Cutting planes from counting electrons and coupling spins: 7 electrons in 7 orbitals of Cr(SH)₄⁻ with its Cr–S8 bond stretched to 5.65 Å

Cr(SH)₄⁻, tetrahedral at the metal, with its Cr–S8 bond stretched from 2.34 to 5.65 Å. Bond lengths in Å: S6–H7 1.34. We keep 7 electrons in 7 localized ROHF/def2-SVP orbitals of the quartet, and freeze the other 86. Filled in the mean field: 1 = σ(S6–H7), 2 = d(Cr). Half filled: 3 = pz(S6), 4 = p(S8), 5 = s(Cr). Empty: 6 = d′(Cr), 7 = σ*(S6–H7).

H = Σ h_pq E_pq + ½ Σ (pq|rs)(E_pq E_rs − δ_qr E_ps), where E_pq = a_p†a_q + b_p†b_q, and a and b annihilate up and down electrons. Our bounds are for this finite model, defined by these rounded integrals, with h_pq = h_qp, (pq|rs) = (qp|rs) = (rs|pq) and all others zero. Repulsion integrals under 2 were replaced by their mean field. All energies are in millihartree.
h11 = −2293, h22 = −2040, h33 = −1840, h44 = −881, h55 = −1163, h66 = −1909, h77 = −1469, h12 = −15, h15 = 29, h17 = −64, h25 = 31, h27 = 17, h36 = 9, h45 = 6, h57 = 100
(11|11) = 637, (11|22) = 201, (11|33) = 397, (11|44) = 70, (11|55) = 172, (11|66) = 198, (11|77) = 511, (22|22) = 763, (22|33) = 219, (22|44) = 95, (22|55) = 271, (22|66) = 683, (22|77) = 217, (33|33) = 469, (33|44) = 78, (33|55) = 184, (33|66) = 217, (33|77) = 359, (44|44) = 480, (44|55) = 110, (44|66) = 95, (44|77) = 75, (55|55) = 229, (55|66) = 262, (55|77) = 180, (66|66) = 726, (66|77) = 213, (77|77) = 468
(13|13) = 27, (15|15) = 6, (17|17) = 117, (25|25) = 5, (26|26) = 31, (27|27) = 5, (35|35) = 3, (36|36) = 3, (37|37) = 17, (56|56) = 3, (57|57) = 20
(11|12) = −4, (11|15) = 13, (11|17) = −42, (11|25) = −9, (11|27) = 14, (11|36) = 15, (11|57) = −74, (22|12) = −5, (22|15) = −9, (22|17) = 17, (22|27) = −41, (22|36) = −17, (22|45) = −2, (22|57) = 25, (33|12) = 3, (33|15) = −13, (33|17) = 65, (33|25) = −10, (33|27) = 7, (33|36) = 19, (33|57) = −39, (44|15) = −3, (44|17) = 4, (44|45) = 8, (44|47) = 2, (44|57) = 9, (55|15) = −7, (55|17) = 10, (55|25) = −3, (55|27) = −5, (55|36) = −3, (55|45) = −2, (55|57) = 15, (66|12) = −4, (66|15) = −8, (66|17) = 16, (66|27) = −34, (66|36) = −18, (66|45) = −2, (66|57) = 25, (77|12) = −3, (77|15) = 13, (77|17) = −53, (77|25) = −8, (77|27) = 11, (77|36) = 12, (77|57) = −62
(12|17) = 5, (13|16) = 2, (13|35) = −4, (13|37) = 18, (15|17) = −25, (15|57) = −4, (16|37) = 2, (17|27) = −3, (17|36) = 4, (17|57) = 14, (25|57) = 2, (27|36) = 2, (27|57) = −5, (35|37) = −4, (36|57) = −4

How far can a lower bound on the energy E of the lowest quartet be raised by linear inequalities that can be derived by hand, with no new matrix conditions? The variational 2-RDM (two-electron reduced density matrix) lower bound, or bootstrap, is a semidefinite program. Its unknowns are the one- and two-body moments (expectation values), and it minimizes ⟨H⟩ under conditions that the true state meets. The moments that it finds, the minimizer, need not be those of any state. They can be taken real, and averaged over spin rotations and the changes of orbitals' signs that leave H unchanged. For an open shell, averaging over rotations makes the program smaller but the bound weaker. We start with the sum rules ⟨N⟩ = 7, ⟨E_pq N⟩ = 7⟨E_pq⟩ and ⟨S²⟩ = 15/4, and with ⟨O†O⟩ ≥ 0 for every O that removes two electrons (the P condition), adds two (Q) or moves one (G). At each step we try several further conditions, and keep the cheapest that gains at least three quarters as much as the best.

For orbital 1, say, α1 = a1†a1, β1 = b1†b1, α1′ = 1 − α1, n1 = E11, m1 = 2 − n1, q1 = n1 − 1, S1 is its spin, and z1, s1 and d1 project on zero, single and double occupation. A configuration lists the number of electrons in each orbital. The upper bound comes from a trial state, here the lowest quartet eigenvector, at −7669.053. Its main configurations, with their weights rounded down, are 2121010 98.0%, 0121012 0.62%, 1121011 0.50%, 2111020 0.45%, 1221010 0.13%, 0121111 0.09%. Numbers are computed in floating point unless they are called proved. Proved bounds are rounded outwards. Unproved energies and gains can be off by 1 in their last digit, as we round them so that they add up. Working uses the printed numbers, an expectation value given without working uses the unrounded moments, and a 0 may be a small number rounded.

Step 1. P, Q and G give −7670.155, which leaves a gap of 1.102. We show a few of the moments, rounded, in units of 10⁻⁴. We mostly pick ones that differ a lot from the trial state's, or that a test below depends on.
moment | meaning | trial state | minimizer
d7 | σ*(S6–H7) doubly occupied | 66 | 77
q2 | excess electrons in d(Cr) | 8 | 181
s2 | d(Cr) singly occupied | 9979 | 9796
m3n7 | holes in pz(S6) times electrons in σ*(S6–H7) | 12 | 84
S1·S4 | spin correlation of σ(S6–H7) and p(S8) | 3 | 42
S4·S7 | spin correlation of p(S8) and σ*(S6–H7) | 2 | 47
E63 | an electron from pz(S6) to d′(Cr) | −670 | −801
Against the trial state, the minimizer changes the terms of H that move no electrons by +2.26. Among the others, it saves most on moving an electron from pz(S6) to d′(Cr) (−0.70), then a pair from σ(S6–H7) to σ*(S6–H7) (−0.67), then a pair from pz(S6) to σ*(S6–H7) (−0.36).

To find the numbered tests, we scan thousands of simple inequalities at the minimizer, and pick a few that it breaks, favouring short ones with a large estimated gain.

(1) X = β1′ + β4 + α7 − α1′ − β7 takes integer values, so X(X − 1) ≥ 0.
⟨½X(X − 1)⟩ = ⟨α1′ + β7 − α1′β1′ − α1′β4 + β1′β4 − α1′α7 + β1′α7 + α1′β7 − β1′β7 + β4α7 − β4β7 − α7β7⟩ = 116 + 109 − 80 − 73 + 45 − 101 + 76 + 76 − 101 + 38 − 69 − 77 = −41, which is impossible. The trial state gives 12. Mixing in 41/53 ≈ 77% of the trial state would repair it, so alone it can close at most that much of the gap.

(2) The spin of p(S8) can couple to σ*(S6–H7) only while that holds one electron, and S4·S7 is −¾ in a singlet and ¼ in a triplet. So S4·S7 ≤ ¼ s7.
⟨¼ s7 − S4·S7⟩ = ¼(64) − 47 = −31, which is impossible. The trial state gives 14.6. So alone it can close at most 31/45.6 ≈ 68% of the gap.

(3) X = m1 + m3 − n7, or 4 less the electrons in σ(S6–H7), pz(S6) and σ*(S6–H7), takes integer values, so X² ≥ X.
⟨X⟩ = ⟨m1 + m3 − n7⟩ = 232 + 180 − 217 = 195
⟨X²⟩ = ⟨m1 + m3 + n7 + 2 z1 + 2 z3 + 2 d7 + 2 m1m3 − 2 m1n7 − 2 m3n7⟩ = 232 + 180 + 217 + 2(80) + 2(10) + 2(77) + 2(33) − 2(354) − 2(84) = 153
⟨½X(X − 1)⟩ = ½(153) − ½(195) = −21, which is impossible. The trial state gives 5. So alone it can close at most 21/26 ≈ 81% of the gap.

A condition's cost is its number of Lagrange multipliers: one for an equation or inequality, and r(r + 1)/2 for each spin block with r rows, which makes 3724 for P, Q and G. Its gain is the rise in the bound when we add it and solve again.
condition | cost | gain
(1) alone | 1 | 0.073
(2) alone | 1 | 0.031
(3) alone | 1 | 0.083
(1), (2) and (3) | 3 | 0.150
(3) for every choice of orbitals | 35 | 0.083
(2) for every choice of orbitals | 42 | 0.083
(1) for every choice of orbitals | 105 | 0.101
We keep (1), (2) and (3), and the gap falls to 0.952.

Step 2.
moment | meaning | trial state | minimizer
q2 | excess electrons in d(Cr) | 8 | 94
s2 | d(Cr) singly occupied | 9979 | 9887
z1 | σ(S6–H7) empty | 74 | 79
S1·S6 | spin correlation of σ(S6–H7) and d′(Cr) | 3 | 31
E63 | an electron from pz(S6) to d′(Cr) | −670 | −777

(4) The spin of d′(Cr) can couple to σ(S6–H7) only while that holds one electron. So S1·S6 ≤ ¼ s1.
⟨¼ s1 − S1·S6⟩ = ¼(74) − 31 = −12.5, which is impossible. The trial state gives 13.1. So alone it can close at most 12.5/25.6 ≈ 49% of the gap.

(5) Let T = S1 + S7, the spin of σ(S6–H7) and σ*(S6–H7), and R = S − T. They must couple to spin 3/2, so T·S = ½(S² + T² − R²) is 0 if T² = 0, and otherwise has these ranges: T² = ¾, −¾ to 5/4; T² = 2, −3/2 to 5/2. So 5 T² − 3 T·S ≥ 0.
⟨T²⟩ = ⟨¾ s1 + ¾ s7 + 2 S1·S7⟩ = ¾(74) + ¾(66) + 2(−39) = 27
⟨T·R⟩ = ⟨S1·S2 + S1·S3 + S1·S4 + S1·S5 + S1·S6 + S2·S7 + S3·S7 + S4·S7 + S5·S7 + S6·S7⟩ = −2 + 3 + 30 + 0 + 31 + 18 + 2 + (−4) + (−6) + 23 = 95
With T·S = T² + T·R, ⟨5 T² − 3 T·S⟩ = ⟨2 T² − 3 T·R⟩ = 2(27) − 3(95) = −231, which is impossible. The trial state gives 42. So alone it can close at most 231/273 ≈ 85% of the gap.

(6) X = α1′ + α6 − α7 takes integer values, so X(X − 1) ≥ 0.
⟨½X(X − 1)⟩ = ⟨α7 + α1′α6 − α1′α7 − α6α7⟩ = 105 + 52 − 100 − 66 = −9, which is impossible. The trial state gives 7.4. So alone it can close at most 9/16.4 ≈ 55% of the gap.

condition | cost | gain
(4) alone | 1 | 0.008
(5) alone | 1 | 0.064
(6) alone | 1 | 0.019
(4), (5) and (6) | 3 | 0.064
(5) for every choice of orbitals | 21 | 0.082
(4) for every choice of orbitals | 42 | 0.019
(6) for every choice of orbitals | 105 | 0.019
We keep (5) alone, and the gap falls to 0.888.

Step 3. The unit is now 10⁻⁵.
moment | meaning | trial state | minimizer
m3n7 | holes in pz(S6) times electrons in σ*(S6–H7) | 124 | 697
S1·S4 | spin correlation of σ(S6–H7) and p(S8) | 30 | 347
S3·S4 | spin correlation of pz(S6) and p(S8) | 114 | 316
S3·S6 | spin correlation of pz(S6) and d′(Cr) | 0 | −292
E63 | an electron from pz(S6) to d′(Cr) | −6701 | −7765

(7) While p(S8) holds one electron, the other orbitals have spin 1 or 2, to make 3/2 in all. Then S4·S = ½(S² + S4² − (S − S4)²) is 5/4 or −¾. So S4·S ≤ (5/4) s4.
⟨S4·S⟩ = ⟨¾ s4 + S1·S4 + S2·S4 + S3·S4 + S4·S5 + S4·S6 + S4·S7⟩ = ¾(99929) + 347 + 24847 + 316 + 120 + 24771 + (−75) ≈ 125273
⟨(5/4) s4 − S4·S⟩ = (5/4)(99929) − 125273 ≈ −362, which is impossible. The trial state gives 0.

(8) X = α1′ + β3′ − α7 takes integer values, so X(X − 1) ≥ 0.
⟨½X(X − 1)⟩ = ⟨α7 + α1′β3′ − α1′α7 − β3′α7⟩ = 1036 + 106 − 988 − 180 = −26, which is impossible. The trial state gives 22.4. So alone it can close at most 26/48.4 ≈ 54% of the gap.

(9) The spin of p(S8) can couple to pz(S6) only while that holds one electron. So S3·S4 ≤ ¼ s3.
⟨¼ s3 − S3·S4⟩ = ¼(1090) − 316 = −43.5, which is impossible. The trial state gives 0.7.

A triangle inequality says that the probabilities of an occupation pattern on three spin orbitals and of its opposite have a nonnegative sum.
condition | cost | gain
(7) alone | 1 | 0.014
(8) alone | 1 | 0.021
(9) alone | 1 | 0.006
(6) alone | 1 | 0.000
(7) for every choice of orbitals | 7 | 0.016
(9) for every choice of orbitals | 42 | 0.008
(4) for every choice of orbitals | 42 | 0.008
(8) for every choice of orbitals | 105 | 0.021
all triangle inequalities | 728 | 0.044
The last addition has cut the gain of (6) from 0.019 to 0.000. We keep all triangle inequalities, and the gap falls to 0.844.

Step 4.
moment | meaning | trial state | minimizer
s2 | d(Cr) singly occupied | 99786 | 99275
q2q6 | excess electrons in d(Cr) times excess electrons in d′(Cr) | −2 | −362
S1·S4 | spin correlation of σ(S6–H7) and p(S8) | 30 | 374
S3·S6 | spin correlation of pz(S6) and d′(Cr) | 0 | −262
E63 | an electron from pz(S6) to d′(Cr) | −6701 | −7693
Against the trial state, the minimizer changes the terms of H that move no electrons by +1.84. Among the others, it saves most on moving an electron from pz(S6) to d′(Cr) (−0.57), then an electron from d(Cr) to σ*(S6–H7) (−0.37), then an electron from σ(S6–H7) to σ*(S6–H7) (−0.30).

(10) The spin of p(S8) can couple to d(Cr) only while that holds one electron. So S2·S4 ≤ ¼ s2.
⟨¼ s2 − S2·S4⟩ = ¼(99275) − 24838 = −19.25, which is impossible. The trial state gives 0.7.

(11) X = α2 + β2 + β5 + α6 + β6 − 2 takes integer values, so X(X − 1) ≥ 0.
⟨½X(X − 1)⟩ = ⟨3 − 2 α2 − 2 β2 − 2 β5 − 2 α6 − 2 β6 + α2β2 + α2β5 + β2β5 + α2α6 + β2α6 + α2β6 + β2β6 + β5α6 + β5β6 + α6β6⟩ = 300000 − 2(50277) − 2(50277) − 2(258) − 2(50160) − 2(50160) + 639 + 65 + 108 + 33349 + 16907 + 16907 + 33349 + 123 + 185 + 590 = −42, which is impossible. The trial state gives 54. So alone it can close at most 42/96 ≈ 44% of the gap.

(12) X = q2 + n5 + q6, the electrons in d(Cr), s(Cr) and d′(Cr) less 2, takes integer values, so X² ≥ X.
⟨X⟩ = ⟨q2 + n5 + q6⟩ = 554 + 516 + 319 = 1389
⟨X²⟩ = ⟨2 + n5 − s2 + 2 d5 − s6 + 2 q2n5 + 2 q2q6 + 2 n5q6⟩ = 200000 + 516 − 99275 + 2(47) − 99138 + 2(−170) + 2(−362) + 2(101) = 1335
⟨½X(X − 1)⟩ = ½(1335) − ½(1389) = −27, which is impossible. The trial state gives 50. So alone it can close at most 27/77 ≈ 35% of the gap.

condition | cost | gain
(10) alone | 1 | 0.003
(11) alone | 1 | 0.014
(12) alone | 1 | 0.008
(8) alone | 1 | 0.000
(10), (11) and (12) | 3 | 0.015
(12) for every choice of orbitals | 35 | 0.008
(10) for every choice of orbitals | 42 | 0.005
(11) for every choice of orbitals | 105 | 0.014
(8) for every choice of orbitals | 105 | 0.000
We keep (11) alone, and the gap falls to 0.830.

In one more step we solve with 4 conditions, but the one that we would keep narrows the gap by under 1%. We stop without it.

Erdahl's T1 condition is ⟨O†O + OO†⟩ ≥ 0 for any sum O of products of three annihilators. The three-body terms cancel. T2 is like T1, but for products of a creator followed by two annihilators. T2′ extends T2 by letting each of its two squares add its own single annihilators, on any of the same orbitals, to O.
These four additions cost 733, and close 25% of the gap. Leaving out each addition in turn would lose 0.001, 0.050, 0.053 and 0.014. For comparison, P, Q and G would leave 0.171 with all of T1 at a cost of 6958, or 0.016 with all of T2′ at a cost of 74781. On top of all of T2′, our inequalities would add next to nothing.

For the member of the multiplet with Sz = S, which S₊ annihilates, instead of the average over rotations, P, Q and G alone would cost 10675 and leave an energy gap of 0.150.

For the conditions that we kept, the Lagrange multipliers write H as a constant plus terms with nonnegative expectation values (a sum-of-squares certificate, too long to print). Rounding them and the trial state, checking in exact arithmetic and rounding the result outwards proves −7669.884 ≤ E ≤ −7669.052.
Evaluating the certificate in the trial state shows where the remaining gap is, rounded so as to add up: 0.055 in P, 0.095 in Q, 0.567 in G, 0.007 in (1), (2) and (3), 0.021 in (5), 0.046 in all triangle inequalities and 0.039 in (11).